Ground-state phase diagram of the hard-core lattice gas on the 1/5-depleted square lattice

The infinite 1/5-depleted square lattice consists of the integer points (x, y) with x + 2y not divisible by 5, with metric R² = x² + y². Each site has an occupation n = 0 or 1, and H = Σ V nᵢnⱼ − Σ μ nᵢ, counting each pair once, with couplings labelled by symmetry class. No two particles may form a pair of class 1 or 1′.

class | R² | example | pairs per site
1 | 1 | (1,0) to (2,0) | 1
1′ | 1 | (0,1) to (1,1) | 1/2
2 | 2 | (1,0) to (0,1), ends share no class-1 neighbours | 1
3 | 4 | (1,0) to (3,0), a site at its midpoint | 1

Bound the ground-state energy per site, E₀, for all real V₂, V₃ and μ.

With spatial averages θ = ⟨n⟩ and P = ⟨nᵢnⱼ⟩, the energy per site is E = −μθ + V₂P₂ + V₃P₃. An inequality that holds in every state of a small cluster can be averaged over all the cluster's symmetry images. That makes it a linear constraint on these moments in any configuration, periodic or not. Below, a, b, c, … are the values on a cluster's sites, in order, and brackets give the classes of their pairs.

On the pair a (1,0), b (0,1) [in class 2], L₁ = ⟨a(1−b)⟩ = θ − P₂ ≥ 0.
On (1,0), (3,0) [in class 3], L₂ = ⟨b(1−a)⟩ = θ − P₃ ≥ 0.
On the straight row a (1,0), b (2,0), c (3,0) [ab, bc excluded; ac in class 3], the integer N = a+b+c has ⟨N⟩ = 3θ and ⟨N²⟩ = 3θ + 2P₃, so (N−1)(N−2) ≥ 0 gives L₃ = 1 − 3θ + P₃ ≥ 0.
On (1,0), (0,1), (1,1) [ac, bc excluded; ab in 2], (a+b+c−1)(a+b+c−2) ≥ 0 gives L₄ = 1 − 3θ + P₂ ≥ 0.
On a (1,0), b (2,0), c (0,1), d (1,1), e (2,1) [ab, ad, be, cd, de excluded; ac in 2; ae, bd in a further class 2′, with R² = 2; ce in 3], L₅ = ⟨(1−b)(1−c)(1−d)(1−e) + a(1−c)(1−e) + ce(1−a) + c(1−a)(1−b)⟩ = 1 − 2θ − 2P₂ + 2P₃ ≥ 0.
On the sites of L₅, L₆ = ⟨c(1−b)(1−e) + ac(1−e) + e(1−a)(1−c) + (1−a)(1−b)(1−c)(1−d)⟩ = 1 − 2θ + 2P₂ − 2P₃ ≥ 0.
On a (0,−1), b (1,−1), c (1,0), d (−1,1), e (0,1), f (1,1) [ab, bc, cf, de, ef excluded; ac, ce in 2; bf, df in 3; ad, be in a further class 4, with R² = 5], L₇ = ⟨bdf + (1−b)(1−c)(1−d)(1−e)(1−f) + ac(1−d) + d(1−a)(1−b)(1−c)⟩ = 1 − 4θ + 2P₂ + 2P₃ ≥ 0.

These, with the obvious P₂ ≥ 0 and P₃ ≥ 0, enclose a polytope with 8 vertices. As E is linear, its least value at a vertex bounds E₀ from below.

vertex | k with Lₖ = 0 | θ | P₂ | P₃ | E
I | 7 | 1/4 | 0 | 0 | −μ/4
II | 1, 2 | 0 | 0 | 0 | 0
III | 1, 2, 3, 4, 5, 6 | 1/2 | 1/2 | 1/2 | (V₂ + V₃ − μ)/2
IV | 3, 4, 7 | 3/8 | 1/8 | 1/8 | (V₂ + V₃ − 3μ)/8
V | 3, 5, 7 | 1/3 | 1/6 | 0 | (V₂ − 2μ)/6
VI | 4, 6, 7 | 1/3 | 0 | 1/6 | (V₃ − 2μ)/6
VII | 1, 5 | 1/4 | 1/4 | 0 | (V₂ − μ)/4
VIII | 2, 6 | 1/4 | 0 | 1/4 | (V₃ − μ)/4

Periodic structures realize these:
I: particles only where 2x − y ≡ 4 mod 5 (4-site cell).
II: the empty lattice.
III: particles only where x + y ≡ 0 mod 2 (8-site cell).
IV: particles only where 2x − y ≡ 1, 4, 7 mod 10 (8-site cell).
V: particles only where x + y ≡ 0 mod 3 (12-site cell).
VI: particles only where 2x − y ≡ 1, 4, 8, 12 mod 15 (12-site cell).
VII: particles only at (0,−1), (−1,0), (1,0), (0,1), with periods (4,−2), (2,4) (16-site cell).
VIII: particles only at (0,−1), (0,1), (2,1), (0,3), with periods (4,−2), (2,4) (16-site cell).

As all 8 are realized, the bound is always exact. A realized vertex is a ground state wherever no adjacent vertex (in brackets) is lower, for example:
II: μ ≤ 0 (I), V₂ + V₃ ≥ μ (III), V₂ ≥ μ (VII), V₃ ≥ μ (VIII).
III: μ ≥ V₂ + V₃ (II), μ ≥ 3V₂ + 3V₃ (IV), μ ≥ 2V₂ + 3V₃ (V), μ ≥ 3V₂ + 2V₃ (VI), μ ≥ V₂ + 2V₃ (VII), μ ≥ 2V₂ + V₃ (VIII).
IV: 3V₂ + 3V₃ ≥ μ (III), V₂ + μ ≥ 3V₃ (V), V₃ + μ ≥ 3V₂ (VI).
V: μ ≥ 2V₂ (I), 2V₂ + 3V₃ ≥ μ (III), 3V₃ ≥ V₂ + μ (IV), V₂ + μ ≥ 0 (VII).
VI: μ ≥ 2V₃ (I), 3V₂ + 2V₃ ≥ μ (III), 3V₂ ≥ V₃ + μ (IV), V₃ + μ ≥ 0 (VIII).
VII: μ ≥ V₂ (II), V₂ + 2V₃ ≥ μ (III), V₂ + μ ≤ 0 (V).
VIII: μ ≥ V₃ (II), 2V₂ + V₃ ≥ μ (III), V₃ + μ ≤ 0 (VI).

The last table starts from the box in which each moment has its own range, and admits the Lₖ by cluster size. It counts the region's vertices and those that a structure realizes. The searches whose results were kept took 0.1 s, with candidate clusters and inequalities already listed.

inequalities | vertices | realized | relative volume
none | 8 | 1 | 64.0
up to 2 sites | 5 | 1 | 21.3
up to 3 sites | 5 | 2 | 1.19
up to 5 sites | 7 | 6 | 1.04
up to 6 sites | 8 | 8 | 1.00